Ten quantum particles joined as a tree with six leaves: bounds from springs

Ten distinguishable particles of mass 1 move in the three-dimensional continuum at zero total momentum. They are bonded along 1–2, 1–3, 1–5, 2–6, 2–10, 3–4, 6–7, 6–8, 6–9, and H = Σpᵢ²/2mᵢ + Σ_bonds v(r), with ħ = 1. Bound the ground-state energy E for v = ln r and v = r.

Bounds are rounded outwards (lower ones down, upper ones up), and the constants in their formulas in the safe direction. Percentages come from the printed numbers.

If the kinetic energy is at least Σap², with each p conjugate to its bond, then E is at least the sum of the lowest levels e(a) of ap² + v. The naive split divides each particle's 1/2m equally among its bonds. Any springs kr²/2 on the bonds give a split that wastes nothing: if their ground state has ⟨r²⟩ = (3/2)D on a bond, then a = kD²/2 and p = Σₗ⟨rₗ·r⟩pₗ/⟨r²⟩ (optimized Hall–Post). In the tables D, a and e are rounded down in turn, and sums count each bond of a row. For k = 1 the normal modes' z = ω² solve (z − 1)²(z⁷ − 16z⁶ + 98z⁵ − 290z⁴ + 432z³ − 310z² + 98z − 10) = 0, and are 0.188, 0.541, 0.720, 1, 1, 2.09, 2.88, 4.24, 5.34, so Σω = ΣD ≈ 11.53.
bonds | naive a | D | a
1–2 | 1/6 + 1/6 = 1/3 | 1.19546 | 0.71456
1–3 | 1/6 + 1/4 = 5/12 | 1.25430 | 0.78663
1–5 | 1/6 + 1/2 = 2/3 | 1.32350 | 0.87582
2–6 | 1/6 + 1/8 = 7/24 | 1.16973 | 0.68413
2–10 | 1/6 + 1/2 = 2/3 | 1.32097 | 0.87248
3–4 | 1/4 + 1/2 = 3/4 | 1.35497 | 0.91797
6–7, 6–8, 6–9 | 1/8 + 1/2 = 5/8 | 1.30403 | 0.85024

For v = ln r, scaling gives e(a) ≥ 1.04433 + (ln a)/2. The best springs obey k ∝ 1/D, solved by iteration (0.1 s) and rounded.
bond | naive e | e at k = 1 | tuned k | D | a | e
1–2 | 0.4950 | 0.87628 | 0.97 | 1.22384 | 0.72642 | 0.88451
1–3 | 0.6065 | 0.92433 | 0.89 | 1.33342 | 0.79121 | 0.92723
1–5 | 0.8415 | 0.97803 | 0.81 | 1.46353 | 0.86747 | 0.97324
2–6 | 0.4282 | 0.85452 | 1 | 1.18601 | 0.70330 | 0.86834
2–10 | 0.8415 | 0.97612 | 0.82 | 1.44961 | 0.86156 | 0.96982
3–4 | 0.9004 | 1.00153 | 0.77 | 1.53805 | 0.91075 | 0.99758
6–7 (×3) | 0.8093 | 0.96321 | 0.83 | 1.42724 | 0.84536 | 0.96033
Summing over bonds gives E ≥ 6.5410 (naive), 8.50044 (k = 1) and 8.50171 (tuned k). Parabolas α + 0.316 kr²/2 that touch v lie above it, so envelope theory gives Σα + (3/2)Σω ≤ 1.3724 + 16.0083 × √0.316, and E ≤ 10.3713. A Gaussian with variances sD has ⟨H⟩ ≤ 4.0021/s + 4.5 ln s + 4.7385, so E ≤ 8.7109 at s = 0.889. Write it as exp(−ρ²/4s). Any function of this hyperradius ρ sees at most −0.59291∇² + 9 ln ρ − 9.9240 in 27 dimensions, the operator that reproduces those terms, so E ≤ 8.6830. On a tree, a product of two-body ground states has no cross terms, so E ≤ 9 e(1) ≤ 9.3991, as e(1) ≤ 1.04434.
Thus 8.50171 ≤ E ≤ 8.6830. Relative to ⟨T⟩ = 4.5, the three splits fall short by 48%, 4.1% and 4.0%, and the envelope misses by 38%. Tuning the springs closes under 1% of the gap left at k = 1.

For v = r, scaling gives e(a) ≥ 2.3381 a^(1/3). The best springs obey k ∝ 1/√D, solved by iteration (0.1 s) and rounded.
bond | naive e | e at k = 1 | tuned k | D | a | e
1–2 | 1.621 | 2.09030 | 0.99 | 1.20513 | 0.71890 | 2.09452
1–3 | 1.746 | 2.15834 | 0.96 | 1.28155 | 0.78833 | 2.15989
1–5 | 2.042 | 2.23701 | 0.93 | 1.37019 | 0.87300 | 2.23460
2–6 | 1.550 | 2.06019 | 1 | 1.17593 | 0.69140 | 2.06747
2–10 | 2.042 | 2.23416 | 0.93 | 1.36664 | 0.86848 | 2.23074
3–4 | 2.124 | 2.27233 | 0.91 | 1.41837 | 0.91535 | 2.27017
6–7 (×3) | 1.999 | 2.21501 | 0.93 | 1.35074 | 0.84839 | 2.21340
Summing over bonds gives E ≥ 17.122 (naive), 19.69736 (k = 1) and 19.69759 (tuned k). Parabolas α + 0.685 kr²/2 that touch v lie above it, so envelope theory gives Σα + (3/2)Σω ≤ 6.955 + 16.806 × √0.685, and E ≤ 20.865. A Gaussian with variances sD has ⟨H⟩ ≤ 4.2015/s + 16.487 √s, so E ≤ 19.755 at s = 0.638. Functions of its hyperradius see at most −0.62245∇² + 3.2025 ρ in 27 dimensions, so E ≤ 19.747. On a tree, a product of two-body ground states has no cross terms, so E ≤ 9 e(1) ≤ 21.043, as e(1) ≤ 2.33811.
Thus 19.69759 ≤ E ≤ 19.747. Relative to the best upper bound, the three splits fall short by 13%, 0.25% and 0.25%, and the envelope misses by 5.7%. Tuning the springs closes under 1% of the gap left at k = 1.